Smearing bounds for a quantum plasma of three species

Point charges Z fill space on a rigid background of charge density −3/(4πr_s³), with Coulomb forces, in Hartree units. We bound the ground-state energy per particle, ε, at r_s = 0.04, 0.4, 4 and 20.

Species | Fixed share | Z | Mass | Statistics
A | 0.3 | 1 | 1 | Fermi, one flavour
B | 0.5 | 2 | 3 | Bose
C | 0.2 | 3 | 5 | Fermi, one flavour

Bounds are rounded outwards (lower ones down, upper ones up) unless marked ≈, and each species' trial energy is rounded up. Gaps come from the printed numbers.

Following Lieb and Narnhofer, smear each charge over a radius R, with a share Q(y) of it within yR. By Newton's theorem that lowers the repulsion, and with the self-energies Z²α/R added the electrostatic energy is positive. Here α = (1 + ∫₀¹Q²/y² dy)/2. The background costs ZβR²/(2r_s³) more, with β = ∫₀¹y² dQ. The best R = r_s∛(Zα/β) bounds the potential energy by −cZ^(5/3)/r_s, where c = (3/2)∛(α²β).

(a) The density ∝ (1 + y³)/y² has Q = (4/5)y + (1/5)y⁴, so Q²/y² = 16/25 + (8/25)y³ + (1/25)y⁶. Then 2α = 1 + 16/25 + 2/25 + 1/175 = 302/175, and β = 4/15 + 2/15 = 2/5. So ∛(α/β) = 1.292 and c ≤ 1.0017.

(b) The density ∝ (1 + 2y³)(1 − y²)/y² has Q = (6/5)y − (2/5)y³ + (3/5)y⁴ − (2/5)y⁶, so Q²/y² = 36/25 − (24/25)y² + (36/25)y³ + (4/25)y⁴ − (36/25)y⁵ + (9/25)y⁶ + (8/25)y⁷ − (12/25)y⁸ + (4/25)y¹⁰. Then 2α = 1 + 36/25 − 8/25 + 9/25 + 4/125 − 6/25 + 9/175 + 1/25 − 4/75 + 4/275 = 67124/28875, and β = 2/5 − 6/25 + 2/5 − 3/10 = 13/50. So ∛(α/β) = 1.647 and c ≤ 1.0584.

(c) The density ∝ (1 + 3y²)(1 − y⁵)/y has Q = (42/65)y² + (63/65)y⁴ − (12/65)y⁷ − (28/65)y⁹, so Q²/y² = (1764/4225)y² + (5292/4225)y⁴ + (3969/4225)y⁶ − (1008/4225)y⁷ − (3864/4225)y⁹ − (3528/4225)y¹¹ + (144/4225)y¹² + (672/4225)y¹⁴ + (784/4225)y¹⁶. Then 2α = 1 + 588/4225 + 5292/21125 + 567/4225 − 126/4225 − 1932/21125 − 294/4225 + 144/54925 + 224/21125 + 784/71825 = 6336064/4668625, and β = 21/65 + 42/65 − 28/195 − 252/715 = 203/429. So ∛(α/β) = 1.128 and c ≤ 0.9027.

The uniform ball has α = β = 3/5 and c = 9/10, the best of these. Here ⟨Z^(5/3)⟩ = 0.3 + 0.5 × 3.17480 + 0.2 × 6.24025 = 3.13545, which one radius for all would raise to ∛(⟨Z²⟩²⟨Z⟩) = ∛(4.1² × 1.9) = 3.17278. Ideal Fermi seas bound the kinetic energy by (0.3 × 0.512399 + 0.2 × 0.0782067)/r_s² ≈ 0.169361/r_s². From above, fermions take the best of a Fermi sea and a polarized determinant of Gaussians on a bcc lattice while bosons take a Bogoliubov state or a bcc crystal of Gaussians. The species are either mixed but independent, or apart in neutral domains, and the table has each one's energy per particle.

r_s | 0.04 | 0.4 | 4 | 20
ε ≥, uniform balls of one radius | 34.46 | −6.081 | −0.7033 | −0.1424
ε ≥, (a) | 27.33 | −6.794 | −0.7747 | −0.1567
ε ≥, (b) | 22.88 | −7.238 | −0.8191 | −0.1656
ε ≥, (c) | 35.09 | −6.018 | −0.6971 | −0.1411
ε ≥, uniform balls with R ∝ ∛Z | 35.30 | −5.997 | −0.6949 | −0.1407
A mixed | 312.45 (sea) | 2.423 (sea) | −0.0462 (crystal) | −0.0175 (crystal)
B mixed | −18.19 (Bogoliubov) | −2.303 (crystal) | −0.4627 (crystal) | −0.1048 (crystal)
C mixed | −12.44 (sea) | −6.933 (crystal) | −0.8701 (crystal) | −0.1830 (crystal)
ε ≤, mixed | 82.16 | −1.811 | −0.4192 | −0.0942
A apart | 1081.82 (sea) | 9.520 (sea) | −0.0346 (sea) | −0.0280 (crystal)
B apart | −21.89 (Bogoliubov) | −2.677 (Bogoliubov) | −0.5579 (crystal) | −0.1284 (crystal)
C apart | 15.35 (sea) | −9.382 (crystal) | −1.2524 (crystal) | −0.2665 (crystal)
ε ≤, apart | 316.68 | −0.358 | −0.5398 | −0.1259
best gap/(0.9⟨Z^(5/3)⟩/r_s) | 66% | 59% | 22% | 10%

With each species in its own neutral domain, the kinetic bound becomes 0.559929/r_s², so ε ≥ 279.40 at r_s = 0.04. That exceeds the upper bound, so there they don't separate in that way.